Sharing out the kinetic energy in H₆⁵⁺ as a piece of the triangular lattice

Nuclei 1–6, each of charge 1, are fixed in the xy plane at (0,2), (1,1), (2,0), (4,0), (5,1) and (6,2), with x in units of 0.5 and y in units of 0.5√3. An electron in ℝ³, at distances r₁, …, r₆ from them, has H = −½Δ − 1/r₁ − … − 1/r₆ in atomic units. How well do fragments of fewer than 6 nuclei bound its ground energy E from below?

Bounds are rounded outwards (lower ones down, upper ones up). Gaps, and the percentages of them closed, come from the printed bounds.

The point group C₂v makes the sites within {1,6}, {2,5} and {3,4} equivalent. The distances are
site | to 1 | to 2 | to 3 | to 4 | to 5 | to 6
1 | 0 | 1 | 2 | 2.65 | 2.65 | 3
2 | 1 | 0 | 1 | 1.73 | 2 | 2.65
3 | 2 | 1 | 0 | 1 | 1.73 | 2.65

If H is an average of Hamiltonians with charges on fewer sites, E is at least the average of their ground energies, since H's ground state is a trial state for each of these fragments. If each fragment's weight is shared among its images under C₂v, it's enough to match the total charges 2 on {1,6}, 2 on {2,5} and 2 on {3,4}. Single atoms do best with charge 6 each and the weights 1/3, 1/3 and 1/3, which gives E ≥ −18. For more sites, a search with linear programs picks weights, and charges in steps of 0.5. Beyond pairs it skips some sets of sites, favouring the most spread out. Pairs are certified in spheroidal coordinates, larger fragments by Birman–Schwinger.

With nearest-neighbour pairs:
−½Δ − 3/r₁ − 3/r₂ (sites 1 apart) ≥ −8.199, weight 2/3
−½Δ − 3/r₃ − 3/r₄ (sites 1 apart) ≥ −8.199, weight 1/3
The charges add up: (2/3)(3) = 2 on {1,6}; (2/3)(3) = 2 on {2,5}; (1/3)(6) = 2 on {3,4}. So E ≥ −(2/3)(8.199) − (1/3)(8.199) ≥ −8.199.

With all pairs:
−½Δ − 3/r₁ − 3/r₄ (sites 2.65 apart) ≥ −5.659, weight 2/3
−½Δ − 3/r₂ − 3/r₅ (sites 2 apart) ≥ −6.108, weight 1/3
The charges add up: (2/3)(3) = 2 on {1,6}; (1/3)(6) = 2 on {2,5}; (2/3)(3) = 2 on {3,4}. So E ≥ −(2/3)(5.659) − (1/3)(6.108) ≥ −5.809.

With triples:
−½Δ − 2/r₁ − 2/r₃ − 2/r₅ (sites 2, 2.65, 1.73 apart) ≥ −4.378, weight 1
Its images average to H, so E ≥ −4.378.

With quadruples:
−½Δ − 1.5/r₁ − 1.5/r₂ − 1.5/r₄ − 1.5/r₅ (sites 1, 2.65, 2.65, 1.73, 2, 1 apart) ≥ −4.433, weight 4/11
−½Δ − 1/r₁ − 1/r₂ − 1.5/r₄ − 1.5/r₆ (sites 1, 2.65, 3, 1.73, 2.65, 2 apart) ≥ −3.051, weight 1/11
−½Δ − 1.5/r₁ − 1.5/r₂ − 2/r₄ − 2/r₆ ≥ −4.742, weight 1/11
−½Δ − 2/r₁ − 1.5/r₃ − 1/r₄ − 1.5/r₅ (sites 2, 2.65, 2.65, 1, 1.73, 1 apart) ≥ −4.299, weight 5/11
The charges add up: (4/11)(1.5) + (1/11)(2.5) + (1/11)(3.5) + (5/11)(2) = 2 on {1,6}; (4/11)(3) + (1/11)(1) + (1/11)(1.5) + (5/11)(1.5) = 2 on {2,5}; (4/11)(1.5) + (1/11)(1.5) + (1/11)(2) + (5/11)(2.5) = 2 on {3,4}. So E ≥ −(4/11)(4.433) − (1/11)(3.051) − (1/11)(4.742) − (5/11)(4.299) ≥ −4.275.

All 6 nuclei together, with 12 Sturmian shells each, give −4.0846 ≤ E ≤ −4.0795 in 1.6 s. Gaps are measured from −4.0795.
fragments | site sets tried | lower | gap/(−E) | previous gap closed | added time
atoms | 3 | −18 | 341% | – | –
nearest-neighbour pairs | 3 | −8.199 | 101% | 70% | 50 ms
all pairs | 9 | −5.809 | 42% | 58% | 0.1 s
triples | 8 | −4.378 | 7.3% | 83% | 6.7 s
quadruples | 8 | −4.275 | 4.8% | 35% | 22 s

By weight, the chosen pairs are 2.43 apart, against 1.87 over all 15 pairs. Searching again without one pair and its equivalents takes −5.809 to −6.064 for {1,4} and −5.915 for {2,5}. The pair bound lets each fragment choose its own state, with these uncertified moments:
state | ⟨−½Δ⟩ | ⟨1/r⟩ at 1,6 | ⟨1/r⟩ at 2,5 | ⟨1/r⟩ at 3,4
{1,4}, charges 3, 3 | 4.37 | 1.67 | – | 1.67
{2,5}, charges 3, 3 | 4.13 | – | 1.71 | –
all 6 | 1.1 | 0.554 | 0.944 | 1.11
On average they pay 4.29 of kinetic energy for 10.1 of attraction, where the real state pays 1.1 for 5.2.

The nuclei repel by at least 9.499, so the −8.199 from nearest-neighbour pairs, unlike the atoms' bound, puts this geometry above −0.5, the energy of hydrogen and 5 distant bare nuclei.